Pairing of 30 active spin-½ atoms in shells of an isotropic three-dimensional trap: quasi-spin bounds

The model keeps six levels at ε = 0, 1, 2, 3, 4, 5 (in model units), with room for Ω = 1, 3, 6, 10, 15, 21 time-reversed pairs. All 30 spin-½ atoms are paired (seniority 0). With p_j pairs in level j, and S₊ = Σ S_j₊ creating a pair in any state,
H = 2 p₂ + 4 p₃ + 6 p₄ + 8 p₅ + 10 p₆ − G S₊S₋, G = 0.08.
Bound the lowest energy E in this sector.

Bounds are rounded outwards (lower ones down, upper ones up), and the terms that go into them to the safe side. Gaps come from the printed numbers, unless stated otherwise.

The levels are quasi-spins 1/2, 3/2, 3, 5, 15/2, 21/2, with S_j₊S_j₋ = p_j(Ω_j − p_j + 1). The Fermi sea p = (1, 3, 6, 5, 0, 0) gives E ≤ 60 − 0.08·(1·1 + 3·1 + 6·1 + 5·6) = 56.8. The total quasi-spin is ≤ 28, so its Casimir gives S₊S₋ ≤ 15·42 = 630 and E ≥ 60 − 0.08·630 = 9.6. The state φ that attains 630 fills each level to 15/56, and has energy (15/56)·420 − 50.4 ≤ 62.10.

Schur complement. The state φ draws 15 of 56 places without replacement, so its energy variance is (15·41/55)·[3528/56 − (420/56)²] ≤ 75.478. Orthogonal to φ the quasi-spin is ≤ 27, so S₊S₋ ≤ 14·41 and H ≥ 60 − 0.08·574 = 14.08. The lower root of (62.1 − E)(14.08 − E) = 75.478 gives E ≥ 12.55.

Pair vibrations (RPA). Close the lowest three levels, with ten pairs and energy 30. Let b = S_j₋/√Ω_j above and S_j₊/√Ω_j below. Then b†b is at most the number of excitations and [b, b†] ≤ 1, so Bogoliubov's sum of squares for true bosons, if stable, still bounds H from below. Give the bosons the coupling 0.038, and bound the other 0.042 of G by the Casimir. The modes solve
1/z + 3/(z − 2) + 6/(z − 4) + 10/(6 − z) + 15/(8 − z) + 21/(10 − z) = 1/0.038.
At z = 4.985 the left side is at most 0.2007 + 1.0051 + 6.0914 + 9.8523 + 4.9752 + 4.1875 < 1/0.038, so this chemical potential is stable, and the roots below that are ≤ 0.043, 2.142 and 4.661. Their shifts from the closed levels give the zero-point energy, and the five extra pairs count at the chemical potential, so E ≥ 30 + 5·4.985 − (0.043 − 0) − (2.142 − 2) − (4.661 − 4) − 0.042·630 ≥ 27.61.

Two-level pieces. Write H as a sum of five pieces, each with one step of the spectrum and a share of G, so that E is at least the sum of their minima. With q pairs above level k, a piece is tridiagonal in q, for two quasi-spins that Perron–Frobenius makes maximal.
k | piece | quasi-spins | q | lowest ≥
1 | 2 q − 0.0008 S₊S₋ | 1/2, 55/2 | 14 to 15 | 27.528
2 | 2 q − 0.0008 S₊S₋ | 2, 26 | 11 to 15 | 21.626
3 | 2 q − 0.0288 S₊S₋ | 5, 23 | 5 to 15 | 1.323
4 | 2 q − 0.032 S₊S₋ | 10, 18 | 0 to 15 | −7.121
5 | 2 q − 0.0176 S₊S₋ | 35/2, 21/2 | 0 to 15 | −6.653
Piece 1 has diagonal (27.5288, 29.508) and off-diagonal −0.0008·(√615). Shifted by −27.528, its pivots are 0.000800, 1.5 > 0.
Piece 2 has diagonal (21.6272, 23.6016, 25.5792, 27.56, 29.544) and off-diagonal −0.0008·(√1968, √3120, √3276, √2280). Shifted by −21.626, its pivots are 0.00120, 0.926, 3.95, 5.93, 7.9 > 0.
Summing all five, E ≥ 36.70.

Barta. No off-diagonal element of H is positive, so E is at least the least local energy Hψ/ψ of any ψ > 0. With the amplitude Π x_j^p_j on each placement of the 15 pairs, Hψ/ψ = Σ 2ε_j p_j − G[15 + (Σ p_j/x_j)(Σ (Ω_j − p_j) x_j)]. For x = 1, 0.791, 0.69, 0.371, 0.225, 0.172, the five lowest of the 3,746 fillings p and the highest are
(0, 0, 0, 0, 15, 0): 120 − 0.08·(15 + (200/3)·14.835) ≥ 39.68
(1, 0, 0, 0, 14, 0): 112 − 0.08·(15 + 63.223·14.06) ≥ 39.68
(1, 3, 0, 0, 11, 0): 94 − 0.08·(15 + 53.682·12.362) ≥ 39.71
(1, 3, 6, 5, 0, 0): 60 − 0.08·(15 + 26.966·8.842) ≥ 39.72
(0, 0, 0, 0, 0, 15): 150 − 0.08·(15 + 87.21·15.63) ≥ 39.75
(0, 0, 6, 1, 0, 8): 110 − 0.08·(15 + 57.903·12.323) ≥ 51.71
So E ≥ 39.68.

The projected BCS state (S₁₊ + 0.69 S₂₊ + 0.42 S₃₊ + 0.23 S₄₊ + 0.13 S₅₊ + 0.091 S₆₊)¹⁵|0⟩/15! has a squared norm of about 5.10×10⁻⁷, the t¹⁵ coefficient of (1 + t) (1 + 0.4761 t)³ (1 + 0.1764 t)⁶ (1 + 0.0529 t)¹⁰ (1 + 0.0169 t)¹⁵ (1 + 0.008281 t)²¹. It has ⟨p⟩ ≈ 0.921, 2.54, 3.99, 3.63, 2.26, 1.66 and, from unrounded values, Σ 2ε_j⟨p_j⟩ ≤ 77.5322 and ⟨S₊S₋⟩ ≥ 420.025, so E ≤ 77.5322 − 0.08·420.025 ≤ 43.931. Barta's least and greatest local energies Hψ/ψ for a converged ψ > 0 (3,746 components, 90 ms) give 43.897 ≤ E ≤ 43.898, with ⟨p⟩ ≈ 0.920, 2.53, 3.96, 3.56, 2.37, 1.66. That upper bound is a gain of 12.902 on the sea, of which this projected state misses 0.26%.

The column G = 0.08 gives the gap from each lower bound above to 43.898, as a share of that gain. The other two use their own gains, and retuned, unrounded bounds.
method | G = 0.02 | G = 0.08 | G = 0.32 | time
Casimir | 3603% | 266% | 34% | <1 ms
Schur | 3700% | 243% | 23% | <1 ms
bosons | 190% | 126% | 21% | 0.1 s
two-level pieces | 573% | 56% | 2.6% | 0.1 s
Barta | 326% | 33% | 1.0% | 90 ms